Temple and Schur bounds for Fe₃Cu₂ as a ring of 5

Sites 1, 5 are Cu²⁺ (s = 1/2); sites 2, 3, 4 are Fe³⁺ (s = 5/2). H = Σ J Sᵢ·Sⱼ over 5 bonds (model values, cm⁻¹):
J = 80 on 3–4
J = 60 on 1–2, 2–3
J = 50 on 4–5
J = 40 on 1–5
Bound E(S), the lowest energy of total spin S, and find the ground state's spin.

Bounds are rounded outwards (lower ones down, upper ones up), and the squared elements w and the terms of Schur's sum are rounded up. Errors and differences come from the printed numbers.

With S(…) summing spins, H is H₀ = 40 S₁·S₅ + 60 S(2,4)·S₃ plus V = 60 S₁·S₂ + 20 S₃·S₄ + 50 S₄·S₅. If S(1,5), S(2,4) and S(2,3,4) have spins a, b and c, H₀ has Kambe's levels ε = 20 a(a+1) − 30 b(b+1) + 30 c(c+1) − 292.5. Piece by piece,
  20 S₄·S(3,5) ≥ −20×(5/2)×(3 + 1) = −200
  60 S₁·S₂ ≥ −60×(1/2)×(5/2 + 1) = −105
  30 S₄·S₅ ≥ −30×(1/2)×(5/2 + 1) = −52.5
Pairs in several pieces get their full J: 30 + 20 = 50 on 4–5. So V ≥ −200 − 105 − 52.5 = −357.5.

By Weyl, a sector's nth level is at least its nth ε − 357.5; ρ is this bound for n = 2. Its first Kambe state has ⟨H⟩ = η ≥ E, where each bond of V adds J × projection factors × the dot product of the groups it joins. V's squared elements w to other states follow from 6j symbols, and only nonzero ones are listed. Temple gives E ≥ η − Σw/(ρ − η) if η < ρ. The Schur complement gives E ≥ L if L < ρ and Σ w/(ε − 357.5 − L) ≤ η − L.

S = 3/2, 16 multiplets: (a, b, c) = (1, 5, 5/2) at ε = −890, (0, 4, 3/2) at −780, (1, 4, 3/2) at −740, (1, 3, 1/2) at −590, …
  η = −890 + 60×(1/2)×(6/7)×(−7/2) + 20×(1/2)×(−15) + 50×(6/7)×(1/2)×(−7/2) = −1205, and ρ = −1137.5.
  To (0, 4, 3/2) at −780: w = (60 + 50)²×55/144 < 4622
  To (1, 4, 3/2) at −740: w = (60 − 50)²×11/48 < 22.92
  To (1, 4, 5/2) at −590: w = (60 + 5×20 − 50)²×11/144 < 924.4
  Temple: E ≥ −1205 − 5569.32/67.5 ≥ −1287.6, worse than Weyl's −1247.5.
  Schur: L = −1249.5 works, as 4622/112 + 22.92/152 + 924.4/302 ≤ 41.27 + 0.16 + 3.07 = 44.5 ≤ 44.5. Weyl's −1247.5 is better.

S = 5/2, 21 multiplets: (a, b, c) = (0, 5, 5/2) at ε = −930, (1, 5, 5/2) at −890, (1, 4, 3/2) at −740, (1, 5, 7/2) at −680, …
  η = −930 + 0 + 20×(1/2)×(−15) + 0 = −1080, and ρ = −1247.5.
  To (1, 5, 5/2) at −890: w = (60 − 50)²×45/28 < 160.8
  To (1, 4, 3/2) at −740: w = (60 + 50)²×55/216 < 3082
  To (1, 5, 7/2) at −680: w = (60 − 50)²×15/56 < 26.79
  To (0, 4, 5/2) at −630: w = 20²×275/144 < 763.9
  To (1, 4, 5/2) at −590: w = (60 + 50)²×55/1008 < 660.3
  To (1, 4, 7/2) at −380: w = (60 + 50)²×5/1512 < 40.02
  Temple fails, as η ≥ ρ.
  Schur: L = −1248.7 works, as 160.8/1.2 + 3082/151.2 + 26.79/211.2 + 763.9/261.2 + 660.3/301.2 + 40.02/511.2 ≤ 134 + 20.39 + 0.13 + 2.93 + 2.2 + 0.08 = 159.73 ≤ 168.7.

S = 1/2, 8 multiplets: (a, b, c) = (1, 4, 3/2) at ε = −740, (0, 3, 1/2) at −630, (1, 3, 1/2) at −590, (1, 3, 3/2) at −500, …
  η = −740 + 60×(1/2)×(−5/2) + 20×(1/2)×(−25/2) + 50×(1/2)×(−5/2) = −1002.5, and ρ = −987.5.
  To (0, 3, 1/2) at −630: w = (60 + 50)²×5/7 < 8643
  To (1, 3, 1/2) at −590: w = (60 − 50)²×5/21 < 23.81
  To (1, 3, 3/2) at −500: w = (60 + 3×20 − 50)²×25/84 < 1459
  Temple: E ≥ −1002.5 − 10125.81/15 ≥ −1677.6, worse than Weyl's −1097.5.
  Schur: L = −1091.8 works, as 8643/104.3 + 23.81/144.3 + 1459/234.3 ≤ 82.87 + 0.17 + 6.23 = 89.27 ≤ 89.3.

S = 7/2, 20 multiplets: (a, b, c) = (1, 5, 5/2) at ε = −890, (0, 5, 7/2) at −720, (1, 5, 7/2) at −680, (1, 4, 5/2) at −590, …
  η = −890 + 60×(1/2)×(6/7)×(5/2) + 20×(1/2)×(−15) + 50×(6/7)×(1/2)×(5/2) = −6455/7, between −922.15 and −922.14, and ρ = −1077.5.
  To (0, 5, 7/2) at −720: w = (60 − 50)²×45/224 < 20.09
  To (1, 5, 7/2) at −680: w = (60 + 50)²×405/1568 < 3126
  To (1, 4, 5/2) at −590: w = (60 − 7×20 − 50)²×275/7056 < 658.7
  To (0, 4, 7/2) at −420: w = (60 + 50)²×5/2016 < 30.01
  To (1, 4, 7/2) at −380: w = (60 − 50)²×5/1568 < 0.3189
  Temple fails, as η ≥ ρ.
  Schur: L = −1077.8 works, as 20.09/0.3 + 3126/40.3 + 658.7/130.3 + 30.01/300.3 + 0.3189/340.3 ≤ 66.97 + 77.57 + 5.06 + 0.1 + 0.01 = 149.71 ≤ 155.65.

Diagonalization certifies −1222.3618 ≤ E(3/2) ≤ −1222.3617. Errors from that upper end, relative to η − E ≈ −1205 + 1222.3617 = 17.3617, with Schur and Ritz keeping the lowest Kambe states exactly:
  Weyl: ≥ −1247.5 (145%)
  Temple: ≥ −1287.6 (376%)
  1 state: ≥ −1249.5 (156%), ≤ −1205 (100%)
  2 states: ≥ −1223.9 (8.9%), ≤ −1219.6 (16%)
  3 states: ≥ −1223.9 (8.9%), ≤ −1219.7 (15%)
  5 states: ≥ −1222.69 (1.9%), ≤ −1221.95 (2.4%)
  9 states: ≥ −1222.3667 (0.029%), ≤ −1222.3533 (0.048%)
Second-order perturbation theory, −1205 − 4622/110 − 22.92/150 − 924.4/300 ≈ −1250.3, is too low by 161% of η − E.

For other spins Weyl gives E(9/2) ≥ −1037.5 from (1, 5, 7/2), E(11/2) ≥ −767.5 from (1, 5, 9/2), E(13/2) ≥ −437.5 from (1, 5, 11/2), and no less for the rest. That leaves S = 3/2 and 5/2 open. With every sector diagonalized, E(3/2) ≤ −1222.3617 and any other spin has E ≥ −1118.36, so 3/2 is lowest, by at least 104.0017 cm⁻¹.